From DQG towards DQG+T1+T2, one inequality at a time: the 1-fluorovinyl radical (H₂CCF), (5e, 5o)

The model geometry is planar Cs, with these bond lengths in Å: C1–C2 1.32; C2–F 1.30; C1–H1 1.09; C1–H2 1.09. Angles: F–C2–C1 131°, H1–C1–C2 120°, H2–C1–C2 121°. Dihedral: H1–C1–C2–F 180°. H is the Coulomb Hamiltonian of 5 electrons in the 5 natural orbitals of a ²A′ CASSCF/cc-pVDZ solution, with 9 inner orbitals (8 a′, 1 a″) kept full. This finite model is defined by its integrals in double precision, and its lower bounds say nothing about the continuum.

Orbitals (Cs labels; main atomic weights):
1 (a′): σ(C1–H1); H1 1s 43%, C1 2p 41%
2 (a″): π(C1–C2); C1 2p 54%, C2 2p 44%
3 (a′): on C2; C2 2p 66%, C2 2s 23%
4 (a″): π*(C1–C2); C2 2p 51%, C1 2p 46%
5 (a′): σ*(C1–H1); H1 1s 54%, C1 2p 25%

The determinant Φ with occupations |22100⟩ and unpaired spins up lies at −176.2404 hartree. E is H's lowest doublet eigenvalue, in millihartree (mEh) from there, and −E will be called the correlation energy. Starting from the DQG lower bound, how much does each short violated inequality of type T1 or T2 buy?

Energy bounds are rounded outwards (lower ones down, upper ones up). The gaps and percentages that follow come from the printed numbers.

⟨H⟩ is linear in the one- and two-electron density matrices (the moments), so its minimum under conditions that every state obeys is a lower bound, here certified in interval arithmetic. The minimizing moments are called the optimum. With annihilators a, occupations n = a†a and their total N, ⟨B†B⟩ ≥ 0 for any linear combination B of monomials aa (D), a†a† (Q) or a†a (G). For aaa (T1) or a†aa (T2), the three-electron terms cancel in ⟨B†B + BB†⟩ ≥ 0. With S_z = S = 1/2, the sum rules are ⟨X(N↑ − 3)⟩ = ⟨X(N↓ − 2)⟩ = ⟨XS₊⟩ = 0 for X = 1 or a†a.

Full CI (39 ²A′ functions) gives a state Ψ with the leading weights |22100⟩ 0.938, |20120⟩ 0.038, |21110⟩ 0.014, |02102⟩ 0.0075, |11111⟩ 0.0021, |00122⟩ 0.00035 and occupations 1.981, 1.907, 1.000, 0.093, 0.018. Ψ proves E ≤ −49.7950 and is numerically exact, so a lower bound's gap to that is its own slack. DQG gives E ≥ −51.88, a gap of 4.2% of the correlation energy, and DQG+T1+T2 gives E ≥ −49.8048 (0.020%, in 0.5 s). Each step below finds a few monomials that expose a violation in the last optimum, imposes the condition on all their combinations (a small block of its matrix), and minimizes again. Progress is given as a share of the way from DQG to DQG+T1+T2. Moments are uncertified, and those of the DQG optimum include the occupations 1.980, 1.905, 1.000, 0.095, 0.020.

Step 1. The optimum violates T2 on orbitals 1 [σ(C1–H1)], 2 [π(C1–C2)], 4 [π*(C1–C2)] and 5 [σ*(C1–H1)]. Take B₁ = a†₁↑a₅↑a₂↓ and B₂ = a†₁↑a₄↑a₁↓ (braces are anticommutators).
rounded mean of | Ψ | DQG
{B₁†, B₁} = (1−n₁↑)n₂↓n₅↑ + n₁↑(1−n₂↓)(1−n₅↑) = n₁↑ − n₁↑n₂↓ − n₁↑n₅↑ + n₂↓n₅↑ | 0.0571 | 0.0562
{B₂†, B₂} = (1−n₁↑)n₁↓n₄↑ + n₁↑(1−n₁↓)(1−n₄↑) | 0.0010 | −0.0002
{B₁†, B₂} = [(1−n₁↑) + n₁↑]a†₂↓a†₅↑a₄↑a₁↓ = a†₂↓a†₅↑a₄↑a₁↓ | 0.0055 | 0.0071
The last column's −0.0002 for B₂ is already impossible, and the cross term makes it worse. For B = B₁ − 5B₂, ⟨B†B + BB†⟩ = 0.0562 − 25×0.0002 − 10×0.0071 = −0.0198, against 0.0271 in Ψ. Then E ≥ −51.86, up by 0.02, and 1.0% of the way.

Step 2. The optimum violates T1 on orbitals 1 [σ(C1–H1)], 2 [π(C1–C2)], 4 [π*(C1–C2)] and 5 [σ*(C1–H1)]. Take B₁ = a₅↓a₅↑a₂↑ and B₂ = a₅↓a₄↑a₁↑.
rounded mean of | Ψ | after step 1
{B₁†, B₁} = n₂↑n₅↑n₅↓ + (1−n₂↑)(1−n₅↑)(1−n₅↓) = 1 − n₂↑ − n₅↑ − n₅↓ + n₂↑n₅↑ + n₂↑n₅↓ + n₅↑n₅↓ | 0.0479 | 0.0475
{B₂†, B₂} = n₁↑n₄↑n₅↓ + (1−n₁↑)(1−n₄↑)(1−n₅↓) | 0.0013 | −0.0001
{B₁†, B₂} = [n₅↓ + (1−n₅↓)]a†₂↑a†₅↑a₄↑a₁↑ = a†₂↑a†₅↑a₄↑a₁↑ | 0.0071 | 0.0083
The last column's −0.0001 for B₂ is already impossible, and the cross term makes it worse. For B = B₁ − 4B₂, ⟨B†B + BB†⟩ = 0.0475 − 16×0.0001 − 8×0.0083 = −0.0205, against 0.0119 in Ψ. Then E ≥ −51.70, up by 0.16, and 8.7% of the way.

Step 3. The optimum violates T2 on orbitals 1 [σ(C1–H1)], 2 [π(C1–C2)], 4 [π*(C1–C2)] and 5 [σ*(C1–H1)]. Take B₁ = a†₅↑a₄↓a₁↑ and B₂ = a†₅↑a₅↓a₂↑.
rounded mean of | Ψ | after step 2
{B₁†, B₁} = n₁↑n₄↓(1−n₅↑) + (1−n₁↑)(1−n₄↓)n₅↑ = n₅↑ + n₁↑n₄↓ − n₁↑n₅↑ − n₄↓n₅↑ | 0.0479 | 0.0472
{B₂†, B₂} = n₂↑(1−n₅↑)n₅↓ + (1−n₂↑)n₅↑(1−n₅↓) | 0.0009 | 0.0000
{B₁†, B₂} = [(1−n₅↑) + n₅↑]a†₁↑a†₄↓a₅↓a₂↑ = a†₁↑a†₄↓a₅↓a₂↑ | 0.0056 | 0.0070
In the last column B₂ has a mean square of about zero, which by Cauchy–Schwarz leaves no room for such a cross term. For B = B₁ − 5B₂, ⟨B†B + BB†⟩ = 0.0472 + 25×0.0000 − 10×0.0070 = −0.0228, against 0.0144 in Ψ. Then E ≥ −51.68, up by 0.02, and 9.6% of the way.

Step 4. The optimum violates T2 on orbitals 1 [σ(C1–H1)], 2 [π(C1–C2)], 4 [π*(C1–C2)] and 5 [σ*(C1–H1)]. Take B₁ = a†₁↓a₅↓a₂↑ and B₂ = a†₁↓a₄↓a₁↑.
rounded mean of | Ψ | after step 3
{B₁†, B₁} = (1−n₁↓)n₂↑n₅↓ + n₁↓(1−n₂↑)(1−n₅↓) = n₁↓ − n₁↓n₂↑ − n₁↓n₅↓ + n₂↑n₅↓ | 0.0478 | 0.0481
{B₂†, B₂} = n₁↑(1−n₁↓)n₄↓ + (1−n₁↑)n₁↓(1−n₄↓) | 0.0010 | 0.0001
{B₁†, B₂} = [(1−n₁↓) + n₁↓]a†₂↑a†₅↓a₄↓a₁↑ = a†₂↑a†₅↓a₄↓a₁↑ | 0.0056 | 0.0067
In the last column the cross term's size exceeds the Cauchy–Schwarz limit √(0.0481×0.0001) = 0.0022. For B = B₁ − 5B₂, ⟨B†B + BB†⟩ = 0.0481 + 25×0.0001 − 10×0.0067 = −0.0164, against 0.0168 in Ψ. Then E ≥ −51.67, up by 0.01, and 10% of the way.

Step 5. The optimum violates T1 on orbitals 1 [σ(C1–H1)], 2 [π(C1–C2)], 4 [π*(C1–C2)] and 5 [σ*(C1–H1)]. Take B₁ = a₄↓a₁↓a₁↑ and B₂ = a₅↓a₂↓a₁↑.
rounded mean of | Ψ | after step 4
{B₁†, B₁} = n₁↑n₁↓n₄↓ + (1−n₁↑)(1−n₁↓)(1−n₄↓) = 1 − n₁↑ − n₁↓ − n₄↓ + n₁↑n₁↓ + n₁↑n₄↓ + n₁↓n₄↓ | 0.0477 | 0.0471
{B₂†, B₂} = n₁↑n₂↓n₅↓ + (1−n₁↑)(1−n₂↓)(1−n₅↓) | 0.0014 | 0.0008
{B₁†, B₂} = [n₁↑ + (1−n₁↑)]a†₁↓a†₄↓a₅↓a₂↓ = a†₁↓a†₄↓a₅↓a₂↓ | 0.0072 | 0.0084
In the last column the cross term's size exceeds the Cauchy–Schwarz limit √(0.0471×0.0008) = 0.0061. For B = B₁ − 4B₂, ⟨B†B + BB†⟩ = 0.0471 + 16×0.0008 − 8×0.0084 = −0.0073, against 0.0125 in Ψ. Then E ≥ −51.65, up by 0.02, and 11% of the way.

Step 6. The optimum violates T1 on orbitals 1 [σ(C1–H1)], 2 [π(C1–C2)], 4 [π*(C1–C2)] and 5 [σ*(C1–H1)]. Take B₁ = a₅↓a₄↑a₁↓ and B₂ = a₅↑a₂↓a₁↓.
rounded mean of | Ψ | after step 5
{B₁†, B₁} = n₁↓n₄↑n₅↓ + (1−n₁↓)(1−n₄↑)(1−n₅↓) = 1 − n₁↓ − n₄↑ − n₅↓ + n₁↓n₄↑ + n₁↓n₅↓ + n₄↑n₅↓ | 0.0009 | 0.0006
{B₂†, B₂} = n₁↓n₂↓n₅↑ + (1−n₁↓)(1−n₂↓)(1−n₅↑) | 0.0002 | 0.0000
{B₁†, B₂} = [n₁↓ + (1−n₁↓)]a†₄↑a†₅↓a₅↑a₂↓ = a†₄↑a†₅↓a₅↑a₂↓ | 0.0000 | 0.0010
In the last column B₂ has a mean square of about zero, which by Cauchy–Schwarz leaves no room for such a cross term. For B = B₁ − B₂, ⟨B†B + BB†⟩ = 0.0006 + 0.0000 − 2×0.0010 = −0.0014, against 0.0011 in Ψ. Then E ≥ −51.63, up by 0.02, and 12% of the way.

Step 7. The optimum violates T1 on orbitals 1 [σ(C1–H1)], 2 [π(C1–C2)], 4 [π*(C1–C2)] and 5 [σ*(C1–H1)]. Take B₁ = a₅↑a₂↓a₁↑ and B₂ = a₅↑a₄↑a₁↓.
rounded mean of | Ψ | after step 6
{B₁†, B₁} = n₁↑n₂↓n₅↑ + (1−n₁↑)(1−n₂↓)(1−n₅↑) = 1 − n₁↑ − n₂↓ − n₅↑ + n₁↑n₂↓ + n₁↑n₅↑ + n₂↓n₅↑ | 0.0009 | 0.0004
{B₂†, B₂} = n₁↓n₄↑n₅↑ + (1−n₁↓)(1−n₄↑)(1−n₅↑) | 0.0002 | 0.0001
{B₁†, B₂} = [n₅↑ + (1−n₅↑)]a†₁↑a†₂↓a₄↑a₁↓ = a†₁↑a†₂↓a₄↑a₁↓ | 0.0000 | 0.0010
In the last column the cross term's size exceeds the Cauchy–Schwarz limit √(0.0004×0.0001) = 0.0002. For B = B₁ − B₂, ⟨B†B + BB†⟩ = 0.0004 + 0.0001 − 2×0.0010 = −0.0015, against 0.0011 in Ψ. Then E ≥ −51.62, up by 0.01, and 13% of the way.

Step 8. The optimum violates T1 on orbitals 1 [σ(C1–H1)], 2 [π(C1–C2)] and 5 [σ*(C1–H1)]. Take B₁ = a₅↑a₂↓a₂↑ and B₂ = a₅↑a₁↓a₁↑.
rounded mean of | Ψ | after step 7
{B₁†, B₁} = n₂↑n₂↓n₅↑ + (1−n₂↑)(1−n₂↓)(1−n₅↑) = 1 − n₂↑ − n₂↓ − n₅↑ + n₂↑n₂↓ + n₂↑n₅↑ + n₂↓n₅↑ | 0.0454 | 0.0439
{B₂†, B₂} = n₁↑n₁↓n₅↑ + (1−n₁↑)(1−n₁↓)(1−n₅↑) | 0.0002 | −0.0001
{B₁†, B₂} = [n₅↑ + (1−n₅↑)]a†₂↑a†₂↓a₁↓a₁↑ = a†₂↑a†₂↓a₁↓a₁↑ | 0.0027 | 0.0054
The last column's −0.0001 for B₂ is already impossible, and the cross term makes it worse. For B = B₁ − 5B₂, ⟨B†B + BB†⟩ = 0.0439 − 25×0.0001 − 10×0.0054 = −0.0126, against 0.0234 in Ψ. Then E ≥ −51.46, up by 0.16, and 20% of the way.

Some later steps, taken in the same way:
step | type | the block's lowest eigenvalue | E ≥ | of the way | gap over −E
10 | T1 | −0.00080 | −51.36 | 25% | 3.1%
15 | T2 | −0.00096 | −51.19 | 33% | 2.8%
20 | T1 | −0.00066 | −51.06 | 40% | 2.5%
30 | T2 | −0.00029 | −50.85 | 50% | 2.1%
40 | T1 | −0.00030 | −50.69 | 57% | 1.8%

At step 10, withdrawing the block of step 1, 2, 3, 4, 5, 6, 7 or 8 would cost 0.13, 0.21, 0.01, 0.02, 0.08, 0.01, 0.03 or 0.18 mEh. After step 40, the whole matrices still have an eigenvalue of −0.0015 in T1 and −0.0023 in T2.